The Ising ferromagnet in a field on the kagome lattice, from its Lee–Yang zeros

The infinite kagome lattice has sites A, B and C in each cell (r₁,r₂). The bonds are A–B, A–B(−1,0), A–C, A–C(0,−1), B–C, B–C(1,−1) and their translates, where a bare letter means cell 0. Relative to all spins up, each bond of unlike spins has weight u = e^(−2βJ) = 1/2, and each down spin z = e^(−2βh) = 1/2. Bound p = lim (ln Z)/N per site.

Bounds, including that on the zeros' angle, are rounded outwards (lower ones down, upper ones up). Gaps come from the printed numbers.

By Lee and Yang all zeros lie at z = e^(iθ), so p is the mean of g(x) = ½ ln(1/4 + (1/2)x) over x = 2 − 2cos θ in [0, 4], and g's derivatives alternate in sign. The cluster expansion p = Σ bₖzᵏ gives cₖ = ⟨cos kθ⟩ = −k bₖ, and then ⟨x⟩ = 2 − 2c₁, ⟨x²⟩ = 6 − 8c₁ + 2c₂, and so on.

A cell has three sites of coordination 4, six bonds, two triangles and no four-rings. Expanding the density of down spins on Weitz's tree of self-avoiding walks gives:
b₁ = u⁴, so c₁ = −1/16
b₂ = 2u⁶ − (5/2)u⁸, so c₂ = −11/256
b₃ = (2/3)u⁶ + 4u⁸ − 14u¹⁰ + (29/3)u¹², so c₃ = −181/4096
b₄ = 4u⁸ + 2u¹⁰ − 55u¹² + 94u¹⁴ − (181/4)u¹⁶, so c₄ ≈ −0.03679
b₅ = u⁸ + 16u¹⁰ − 44u¹² − 138u¹⁴ + 567u¹⁶ − 638u¹⁸ + (1181/5)u²⁰, so c₅ ≈ −0.03405
b₆ = 10u¹⁰ + (112/3)u¹² − 334u¹⁴ + 101u¹⁶ + (7082/3)u¹⁸ − 5248u²⁰ + 4396u²² − (7939/6)u²⁴, so c₆ ≈ −0.03003
The next cₖ are about −0.0279, −0.0264, −0.0256, −0.0245, −0.0231.

For k = 0, 1, …, the moments mₖ = ⟨xᵏ⟩ begin 1, 17/8, 821/128, 43925/2048, 2465045/32768, then about 271.247. The means of (4 − x)xᵏ begin 15/8, 267/128, 8619/2048, 346155/32768, then about 29.6619. These means, and the rules and series below, use the unrounded cₖ.

A Gauss, Radau or Lobatto rule replaces the spectrum by a few weighted nodes with the same moments up to order K, fixing none, one or both ends of x's range as nodes. The others are the roots of a polynomial that is orthogonal under the weight which vanishes at those ends. The rule integrates a Hermite interpolant of g, whose remainder has one sign, so rules with a node at 0 give lower bounds and the others upper bounds.
K = 1: Lobatto gives (15/32) g(0) + (17/32) g(4) ≈ −0.325 + 0.215, so p ≥ −0.110.
   Gauss gives g(17/8), so p ≤ 0.136.
K = 2: Radau gives (243/821) g(0) + (578/821) g(821/272) ≈ −0.2052 + 0.1988, so p ≥ −0.007.
   Radau gives (50/77) g(89/80) + (27/77) g(4) ≈ −0.0699 + 0.1422, so p ≤ 0.073.
K = 3: Lobatto gives 0.2103 g(0) + 0.5215 g(2.018) + 0.2682 g(4) ≈ −0.146 + 0.060 + 0.109, so p ≥ 0.023.
   Gauss, from the roots of 288x² − 1186x + 673, gives 0.4761 g(0.6796) + 0.52391 g(3.4384) ≈ −0.126 + 0.178, so p ≤ 0.052.
K = 4: Radau, from the roots of 21536x² − 108210x + 109255, gives 0.1596 g(0) + 0.4140 g(1.399) + 0.4264 g(3.625) ≈ −0.111 − 0.011 + 0.154, so p ≥ 0.032.
   Radau, from the roots of 5728x² − 17846x + 6997, gives 0.3722 g(0.4600) + 0.4145 g(2.656) + (646/3029) g(4) ≈ −0.1366 + 0.0945 + 0.0865, so p ≤ 0.045.
K = 5: Lobatto, from the roots of 223904x² − 901786x + 685487, gives 0.12638 g(0) + 0.34251 g(1.0169) + 0.351486 g(3.01066) + 0.17962 g(4) ≈ −0.08760 − 0.04735 + 0.09888 + 0.07283, so p ≥ 0.0367.
   Gauss, from the roots of 10336x³ − 63222x² + 98919x − 26377, gives 0.30327 g(0.33410) + 0.342924 g(2.042) + 0.353803 g(3.7405) ≈ −0.13261 + 0.04112 + 0.13295, so p ≤ 0.0415.

Gaps are relative to the last row's midpoint, p ≈ 0.0394, and K = 9 is skipped.
K | p ≥ | p ≤ | gap/p
6 | 0.0382 | 0.0403 | 5.3%
7 | 0.03890 | 0.03977 | 2.2%
8 | 0.03916 | 0.03956 | 1.0%
10 | 0.039338 | 0.039416 | 0.20%
11 | 0.039362 | 0.039398 | 0.091%
These rules and 11 exact moments took 1 s. Up to K = 2 the lower rules don't beat the trivial p ≥ 0. The cluster expansion begins 1/32 + 11/2048 + 181/98304 + 2411/4194304 ≈ 0.03904. Over a range of z, until the bounds grow wide, K = 8 gives:
z | p ≥ | p ≤
1/10 | 0.006480 | 0.006481
1/4 | 0.017241 | 0.017243
1/2 | 0.03916 | 0.03956
3/4 | 0.063 | 0.077

The magnetization is M = ⟨(3/4)/(1/4 + (1/2)x)⟩. That function's derivatives have the opposite signs, so the K = 11 rules swap sides and give 0.89611 ≤ M ≤ 0.89694. The lowest node of the upper rule for p, x = 0.102, proves that zeros come within 0.321 radians of z = 1.